Lowest level of an octomino with repulsive and attractive walls

A · · · ·
B · · C ·
D E F G H

In the union of these 8 unit squares, a particle has the energy ∫|∇ψ|² + ∮αψ², so that ∂ψ/∂n + αψ = 0 on the boundary. Here α = −2 along the bottom of DEFGH and the right of AB; and α = 5 on every other wall. Bound the lowest eigenvalue λ, in the continuum, and decide its sign. How does λ respond to a change of one wall?

Bounds are rounded outwards (lower ones down, upper ones up). Gaps come from the printed numbers.

A constant ψ gives λ ≤ (5×11 − 2×7)/8 = 41/8. Along a straight run of squares, the energy per unit probability is at least the lowest level of an interval with the same length and end coefficients.

direction | runs | length | α at the ends | level ≥
along x | A, B | 1 | −2, 5 | −3.866
along x | C | 1 | 5, 5 | 5.218
along x | DEFGH | 5 | 5, 5 | 0.338
along y | ABD | 3 | −2, 5 | −4.000
along y | CG | 2 | −2, 5 | −3.998
along y | E, F, H | 1 | −2, 5 | −3.866

No square's two runs are cheaper than A's, so slicing gives λ ≥ −7.866.

From above, try a piecewise bilinear ψ with these corner values:

 0  0  ·  ·  ·  ·
 0  1  ·  0  0  ·
 0  1  1  1  1  0
 2 11 16 16 11  2

Summed over A to H, ∫|∇ψ|² = (4 + 6 + 6 + 430 + 1000 + 1350 + 1000 + 430)/6 = 2113/3 and ∫ψ² = (4 + 12 + 12 + 640 + 2386 + 3276 + 2386 + 640)/36 = 2339/9. The integral of ψ² is 724 where α = −2 and 17/3 where α = 5. So λ ≤ −6438/2339 ≤ −2.752.

Hersch's method gives each shared edge its own number p, and adds p∫ψ² over that edge to the energy on one side and −p∫ψ² on the other, which changes nothing in total. Each square then separates into intervals with these Robin coefficients at their ends (α at walls), and λ is at least the lowest square's level. The table gives each interval's two coefficients and its ground state, with rounded constants and coordinates measured within the square, and adds up the exact levels, each rounded down.

square | x ends: ground state | y ends: ground state | level ≥
A | (5, −2): sinh(1.97x + 0.42) | (−0.71, 5): sin(0.549(1−y) + 0.11) | −3.866 + 0.300 = −3.566
B | (5, −2): sinh(1.97x + 0.42) | (−0.21, 0.71): cos(0.548y + 0.37) | −3.866 + 0.299 = −3.567
C | (5, 5): sin(2.28x + 0.43) | (−2.96, 5): sinh(2.96(1−y) + 0.68) | 5.218 − 8.738 = −3.520
D | (5, −0.55): sin(0.816x + 0.16) | (−2, 0.21): cosh(2.05(1−y) + 0.10) | 0.665 − 4.220 = −3.555
E | (0.55, −0.14): cos(0.541x − 0.79) | (−2, 5): sinh(1.97(1−y) + 0.42) | 0.292 − 3.866 = −3.574
F | (0.14, 0.16): cos(0.541x − 0.25) | (−2, 5): sinh(1.97(1−y) + 0.42) | 0.292 − 3.866 = −3.574
G | (−0.16, 0.71): cos(0.606x + 0.26) | (−2, 2.96): sinh(1.99(1−y) + 0.81) | 0.367 − 3.941 = −3.574
H | (−0.71, 5): sin(0.549(1−x) + 0.11) | (−2, 5): sinh(1.97(1−y) + 0.42) | 0.300 − 3.866 = −3.566

Hence λ ≥ −3.574, set by E, F and G. Subdividing tightens this. Each row below uses the optimal p on its grid for the lower bound, and Rayleigh–Ritz with piecewise biquadratic functions for the upper one. The best trial state's kinetic energy is 4.62. Graded parts grow as 1:3:5:… from both ends.

parts per side | numbers p | functions | lower | upper | gap/kinetic energy | time
1 | 7 | 51 | −3.572 | −3.490 | 1.8% | 10 ms
2 equal | 46 | 165 | −3.568 | −3.553 | 0.32% | 20 ms
4 graded | 220 | 585 | −3.5624 | −3.5593 | 0.067% | 40 ms
8 graded | 952 | 2193 | −3.56115 | −3.56055 | 0.013% | 0.1 s
16 graded | 3952 | 8481 | −3.56080 | −3.56065 | 0.0032% | 0.5 s

The attraction pulls λ below zero, which the bilinear trial state is the first to prove.

With a single wall changed, the same two methods give these enclosures of λ, for seven of the ten walls.

wall | α | lower | upper
right of AB | −2 → 0 | −3.551 | −3.550
bottom of DEFGH | −2 → 0 | −2.230 | −2.224
top of A | 5 → 0 | −3.575 | −3.573
top of C | 5 → 0 | −3.562 | −3.560
top of H | 5 → 0 | −3.586 | −3.584
right of C | 5 → 0 | −3.567 | −3.566
left of ABD | 5 → 0 | −3.883 | −3.881